Bounds from closed walks for the Hubbard model on a two-dimensional net with four-rings, 8-rings and four sites per cell at n = 1

Spin-½ electrons move on an infinite two-dimensional lattice with sites A, B, C and D in each cell. Each cell's bonds, with the far end's cell offset in brackets, are of five types:
  α: A–C
  β: B–C, C–D
  γ: A–A(0,1)
  δ: C–C(1,1)
  ζ: D–B(1,1)
Coordination numbers are 3 for A, 2 for B and D, and 5 for C.

  H = −Σ_bonds t T_ij + Σ_sites U d_i,

with T_ij = Σ_σ (c†_iσ c_jσ + h.c.), n_i = n_i↑ + n_i↓ and d_i = n_i↑ n_i↓. Here t = 1 and U = 3. There is n = 1 electron per site, and e is the ground-state energy per site. What do closed walks prove about e and ⟨d⟩?

Bounds are rounded outwards (lower ones down, upper ones up). Gaps come from the printed bounds, as does the percentage after “at least”, which is rounded down.

The Langer–Mattis bound. The lattice is bipartite, so averaging over particle–hole conjugation makes every ⟨n_iσ⟩ = ½. Then b_iσ = (2n_i,−σ − 1)c_iσ has {b, b†} = 1 and ⟨{c, b†}⟩ = 0, so c and b obey Pauli's principle as two orbitals would. Since d = (c†b + b†c)/4 + n_σ/2, H is quadratic in them apart from U/4 per site, and a level ε of the hopping matrix gives the block [[ε, 0.375], [0.375, 0]] for each spin. Filling the negative levels gives
  e ≥ 0.75 − avg √(ε² + 0.5625),
where avg is the mean over that matrix's spectrum. The Fermi sea in a staggered magnetic field ±Δ has ⟨d_i⟩ = ¼ − m_i², m_i being its staggered shift of ⟨n_i↑⟩. With |U|m² ≥ 2Δm − Δ²/|U|,
  e ≤ 0.75 + Δ²/3 − avg √(ε² + Δ²).

At wave vector k the levels solve ε⁴ + (2 cos k₂ + 2 cos(k₁ + k₂))ε³ − (4 − 2 cos k₁ − 2 cos(k₁ + 2k₂))ε² − (6 cos k₂)ε + 1 = 0. Let w count the walks of j steps to each site. Then Σw², averaged over the start, is M_2j = avg ε^2j.
  From A, by j:
    1: 1 on A(0,−1), C, A(0,1). Σw² = 3.
    2: 3 on A; 1 on C(−1,−1), A(0,−2), C(0,−1), B, D, C(0,1), A(0,2), C(1,1). Σw² = 17.
    3: 7 on C; 5 on A(0,−1), A(0,1); 2 on D(−1,−1), B(1,1); 1 on 18 sites. Σw² = 125.
    4: 17 on A; 12 on C(−1,−1), C(1,1); 9 on 4 sites; 7 on A(0,−2), A(0,2); 2 on 10 sites; 1 on 26 sites. Σw² = 1065.
    5: 59 on C; 33 on A(0,−1), A(0,1); 21 on D(−1,−1), B(1,1); 17 on C(−2,−2), C(2,2); 16 on A(−1,−1), A(1,1); 15 on 4 sites; 14 on B(−1,−1), D(1,1); 11 on 6 sites; 9 on A(0,−3), A(0,3); 3 on 4 sites; 2 on 14 sites; 1 on 34 sites. Σw² = 9937.
  From B (and likewise D), by j:
    1: 1 on D(−1,−1), C. Σw² = 2.
    2: 2 on C(−1,−1), B; 1 on A, D, C(1,1). Σw² = 11.
    3: 7 on C; 4 on D(−1,−1); 2 on C(−2,−2), A(−1,−1), B(−1,−1), B(1,1); 1 on A(0,−1), A(0,1), A(1,1), D(1,1), C(2,2). Σw² = 86.
    4: 17 on C(−1,−1); 12 on C(1,1); 11 on B; 9 on A, D; 4 on D(−2,−2); 2 on C(−3,−3), A(−2,−2), B(−2,−2), A(−1,−2), A(−1,0), B(2,2); 1 on A(0,−2), C(0,−1), C(0,1), A(0,2), A(1,0), A(1,2), A(2,2), D(2,2), C(3,3). Σw² = 765.
    5: 58 on C; 28 on D(−1,−1); 27 on C(−2,−2); 21 on 3 sites; 17 on C(2,2); 14 on A(1,1), D(1,1); 11 on A(0,−1), A(0,1); 4 on D(−3,−3); 3 on C(−1,−2), C(−1,0); 2 on 10 sites; 1 on 15 sites. Σw² = 7212.
  From C, by j:
    1: 1 on C(−1,−1), A, B, D, C(1,1). Σw² = 5.
    2: 5 on C; 2 on D(−1,−1), B(1,1); 1 on C(−2,−2), A(−1,−1), B(−1,−1), A(0,−1), A(0,1), A(1,1), D(1,1), C(2,2). Σw² = 41.
    3: 10 on C(−1,−1), C(1,1); 7 on A, B, D; 2 on D(−2,−2), B(2,2); 1 on C(−3,−3), A(−2,−2), B(−2,−2), A(−1,−2), A(−1,0), A(0,−2), C(0,−1), C(0,1), A(0,2), A(1,0), A(1,2), A(2,2), D(2,2), C(3,3). Σw² = 369.
    4: 41 on C; 17 on D(−1,−1), B(1,1); 15 on C(−2,−2), C(2,2); 12 on 4 sites; 9 on A(0,−1), A(0,1); 2 on 6 sites; 1 on 22 sites. Σw² = 3493.
Carried on to j = 6, this gives M_2 = (3 + 2 × 2 + 5)/4 = 3, M_4 = (17 + 2 × 11 + 41)/4 = 20, M_6 = (125 + 2 × 86 + 369)/4 = 166.5, M_8 = (1065 + 2 × 765 + 3493)/4 = 1522, M_10 = 14633 and M_12 = 145332.5.

In x = ε², the square root has negative even derivatives and positive odd ones. So Gauss's quadrature overestimates its mean, and Radau's, with an extra node at x = 0, underestimates it.
  One Gauss node, at M_2: e ≥ 0.75 − √(3 + 0.5625) ≥ −1.1375.
  One Radau node, at M_4/M_2 = 20/3 with weight M_2²/M_4 = 0.45, and Δ = 1.1: 0.75 + 121/300 − (0.55) × 1.1 − (0.45)√(20/3 + 1.21) gives e ≤ −0.7146.
More nodes are zeros of the orthogonal polynomials P_(j+1) = εP_j − a_j P_(j−1), with a_j = 3, 11/3, 199/66, 11997/4378, ≈3.0185, ≈3.2652. Numbers marked ≈ are rounded from exact fractions, which the later steps use. An equation with ≈ has rounded coefficients, and the nodes solve the exact one. Each sum is of weight × square root, and its bound is certified from unrounded values.
  Gauss, to M_6: 22x² − 213x + 199 = 0 at 1.04763 and 8.63419; 0.74265 × 1.26891 + 0.25735 × 3.03260 ≈ 1.72280, so e ≥ −0.9728.
  Radau, to M_8, Δ = 0.97: 398x² − 4944x + 10871 = 0 at 2.85500 and 9.56712; 0.36786 × 0.97000 + 0.45407 × 1.94831 + 0.17807 × 3.24161 ≈ 1.81873, so e ≤ −0.7550.
  Gauss, to M_10: 7998x³ − 123494x² + 452196x − 218375 = 0 at 0.56770, 4.75213 and 10.12078; 0.58729 × 1.06311 + 0.28133 × 2.30535 + 0.13138 × 3.26853 ≈ 1.70234, so e ≥ −0.9524.
  Radau, to M_12, Δ = 0.94: x³ − 18.706x² + 97.1x − 116.49 ≈ 0 at 1.71353, 6.44634 and 10.54598; 0.28164 × 0.94000 + 0.42723 × 1.61156 + 0.19570 × 2.70739 + 0.09543 × 3.38077 ≈ 1.80571, so e ≤ −0.7611.
Walks of 16 steps give −0.9472 ≤ e ≤ −0.7623, and of 24 steps give −0.9451 ≤ e ≤ −0.7626, and of 32 steps give −0.9449 ≤ e ≤ −0.7626, in <0.1 s. By Radau's rule the lower formula is at most −0.9448.

Anderson's bound instead spreads one cell of H − μN over equivalent terms of an operator h on the sites A00 C00 D00 A01 B11 C11, numbered from 1, and takes its lowest level over all particle numbers. Sites are named by position, so B10 is site B of cell (1,0). The best weights, at μ = 1.5, round to
  h = −T_12 − 1.06 T_23 − 0.94 T_56 − T_14 − T_26 − T_35 + 2.54 d_1 + 0.46 d_4 + 1.4 d_3 + 4.6 d_5 + 3.72 d_2 − 0.72 d_6 − 1.27 n_1 − 0.23 n_4 − 0.7 n_3 − 2.3 n_5 − 1.86 n_2 + 0.36 n_6.
With 0, 1, 2, … electrons the lowest levels are about 0.00, −3.56, −6.67, −8.67, −10.01, −10.473, −10.521, −10.473, −10.01, −8.67, −6.67, −3.56, 0.00. The proved minimum gives e ≥ [−10.5213 + 1.5 × 4]/4 ≥ −1.1304.
Below, U varies, and the best bounds' gap is relative to |upper bound|.
U | Langer–Mattis | cluster | upper bound | gap
0.75 | −1.2668 | −1.4874 | −1.2266 | 3.3%
1.5 | −1.1393 | −1.3512 | −1.0516 | 8.3%
3 | −0.9449 | −1.1304 | −0.7626 | 24%
6 | −0.6917 | −0.8221 | −0.4574 | 51%
12 | −0.4344 | −0.4991 | −0.2438 | 78%
The cluster is better in no row. At large U the two formulas tend to −6/|U| and −3/|U|.

At U = 3, a matrix-product state of bond dimension 120 on independent strips improves the upper bound to −0.7734, so at least 5% of the gap between the two 32-step bounds lies on the upper side. Thus −0.9449 ≤ e ≤ −0.7734. The lower bound comes from walks of 32 steps, by a separate certificate that is not shown. Since e is concave in U with slope ⟨d⟩, the chord to U = 12 gives ⟨d⟩ ≥ (−0.4344 + 0.7734)/9 ≥ 0.037, and that to U = 0 gives ⟨d⟩ ≤ (−0.7734 + 1.4303)/3 ≤ 0.219. The bound −1.4303 at U = 0 is from the same Gauss rule. Uncertified, the lower formula's slope is 0.110, and the best trial state has 0.134.